A rotating quantum dot: 4 spin-polarized electrons with angular momentum 14 at coupling 1/2

In the 2D continuum and in oscillator units, 4 spin-polarized electrons have H = Σ (pᵢ² + rᵢ²)/2 + Σ 1/(2rᵢⱼ), with six pairs. Bound the lowest energy E with total angular momentum 14.

Final and intermediate bounds are rounded outwards (lower ones down, upper ones up), with their coefficients rounded in the safe direction. Gaps come from the printed bounds.

1. No repulsion. Angular momentum 14 takes at least 14 quanta, so E ≥ 14 + 4 = 18.

2. A tangent. 1/r is convex in r², so 1/r ≥ 3/(2d) − r²/(2d³) for any d > 0, which leaves a solvable oscillator. The sum of rᵢⱼ² is the particle number times the sum of squared distances from the centre of mass, so only the relative modes soften, to a frequency Ω. Here Ω² = 1 − 2/d³ and the constant is 4.5/d. The 14 quanta cost 1 each in the centre of mass and Ω < 1 otherwise, so with zero-point motion the oscillators give at least 1 + 17Ω. At and near the optimized d:
d = 3.1: Ω = √(1 − 2/3.1³) ≥ 0.9658 and E ≥ 1 + 17·0.9658 + 4.5/3.1 ≥ 18.8702
d = 3.4: Ω = √(1 − 2/3.4³) ≥ 0.9742 and E ≥ 1 + 17·0.9742 + 4.5/3.4 ≥ 18.8849
d = 4.3: Ω = √(1 − 2/4.3³) ≥ 0.9873 and E ≥ 1 + 17·0.9873 + 4.5/4.3 ≥ 18.8306

3. The hyperradius. With ρ² = Σ rᵢⱼ²/4, convexity bounds the repulsion by g/ρ, where g = (1/2)·6^(3/2)/√4 ≥ 3.6742. States with exactly 14 quanta have densities ρʲexp(−ρ²) with j ≤ 33, so ⟨ρ⟩ ≤ Γ(35/2)/Γ(17) ≤ 4.0930, and the others lie at least 2 higher. By Bazley's projection, E ≥ 18 + min(3.6742/4.0930, 2) ≥ 18.8976.

4. A determinant. Fill the unit oscillator's orbitals, labelled by right and left circular quanta: (2,0) (3,0) (4,0) (5,0) for all spins parallel. The pair distribution follows from the form factors ⟨a|e^(ik·r)|b⟩, quoted without e^(−x/2), where x = k²/2. Each mode contributes the Laguerre polynomial Lₙ(y) on the diagonal, and the squared modulus (m!/n!)y^(n−m)[Lₘ^(n−m)(y)]² between m < n quanta, with y = x/2. The squared form factors between different orbitals are 3x/2 − 3x²/2 + x³/2 − x⁴/16 + x⁵/384 for (2,0)(3,0); 3x²/4 − x³/2 + 11x⁴/96 − x⁵/96 + x⁶/3072 for (2,0)(4,0); 5x³/24 − 5x⁴/48 + 7x⁵/384 − x⁶/768 + x⁷/30720 for (2,0)(5,0); 2x − 3x² + 13x³/8 − 19x⁴/48 + 3x⁵/64 − x⁶/384 + x⁷/18432 for (3,0)(4,0); 5x²/4 − 5x³/4 + 15x⁴/32 − x⁵/12 + 23x⁶/3072 − x⁷/3072 + x⁸/184320 for (3,0)(5,0); 5x/2 − 5x² + 15x³/4 − 65x⁴/48 + 101x⁵/384 − 11x⁶/384 + x⁷/576 − x⁸/18432 + x⁹/1474560 for (4,0)(5,0).
The diagonal form factors sum to 4 − 7x + 5x²/2 − 5x³/16 + x⁴/64 − x⁵/3840, whose square is 16 − 56x + 69x² − 75x³/2 + 43x⁴/4 − 107x⁵/60 + 689x⁶/3840 − 17x⁷/1536 + 5x⁸/12288 − x⁹/122880 + x¹⁰/14745600.
Exchange removes the sum of all squared moduli, 4 − 2x + 7x²/2 − 31x³/12 + 13x⁴/12 − 253x⁵/960 + 5x⁶/128 − 9x⁷/2560 + 23x⁸/122880 − x⁹/184320 + x¹⁰/14745600.
Halving the rest, Σ⟨e^(ik·rᵢⱼ)⟩ = (6 − 27x + 131x²/4 − 419x³/24 + 29x⁴/6 − 1459x⁵/1920 + 539x⁶/7680 − 29x⁷/7680 + 9x⁸/81920 − x⁹/737280)e^(−x). By Fourier transformation, xʲe^(−x) adds to ⟨rˢ⟩ the Gaussian's value times (−s/2)(1 − s/2)…(j − 1 − s/2).
In Σ⟨1/rᵢⱼ⟩ the powers of x count as 1, 1/2, 3/4, 15/8, … times √(π/2), which gives (6 − 27/2 + 393/16 − 2095/64 + 1015/32 − 91917/4096 + 373527/32768 − 261261/65536 + 3648645/4194304 − 765765/8388608)·√(π/2) ≤ 2.2528.
Its centre of mass isn't in the ground state, so the determinant is kept whole, with the oscillator energy 18, half of it kinetic.

5. The upper bound. Stretching that state by t gives ⟨H⟩ ≤ 9/t² + 9t² + 1.1264/t. At t = 1.016, E ≤ 19.1178.

Result: 18.8976 ≤ E ≤ 19.1178. Relative to the trial energy's rise above step 1, 1.1178, the gaps are 20.8% (tangent) and 19.7% (hyperradius).

The single tangent and the same determinant at other couplings, with gaps relative to the upper bound's rise above 18:
Coupling 0.1: 18.17797 ≤ 1 + 17·√(1 − 0.4/3.4³) + 0.9/3.4 ≤ E ≤ 9(1.003² + 1/1.003²) + 0.22528/1.003 ≤ 18.22493, a gap of 20.9%
Coupling 0.3: 18.5325 ≤ 1 + 17·√(1 − 1.2/3.4³) + 2.7/3.4 ≤ E ≤ 9(1.01² + 1/1.01²) + 0.67584/1.01 ≤ 18.6728, a gap of 20.9%
Coupling 0.75: 19.3236 ≤ 1 + 17·√(1 − 3/3.4³) + 6.75/3.4 ≤ E ≤ 9(1.023² + 1/1.023²) + 1.6896/1.023 ≤ 19.6703, a gap of 20.8%
Coupling 1.25: 20.1923 ≤ 1 + 17·√(1 − 5/3.5³) + 11.25/3.5 ≤ E ≤ 9(1.04² + 1/1.04²) + 2.816/1.04 ≤ 20.7631, a gap of 20.7%
Coupling 2.5: 22.318 ≤ 1 + 17·√(1 − 10/3.6³) + 22.5/3.6 ≤ E ≤ 9(1.08² + 1/1.08²) + 5.632/1.08 ≤ 23.429, a gap of 20.5%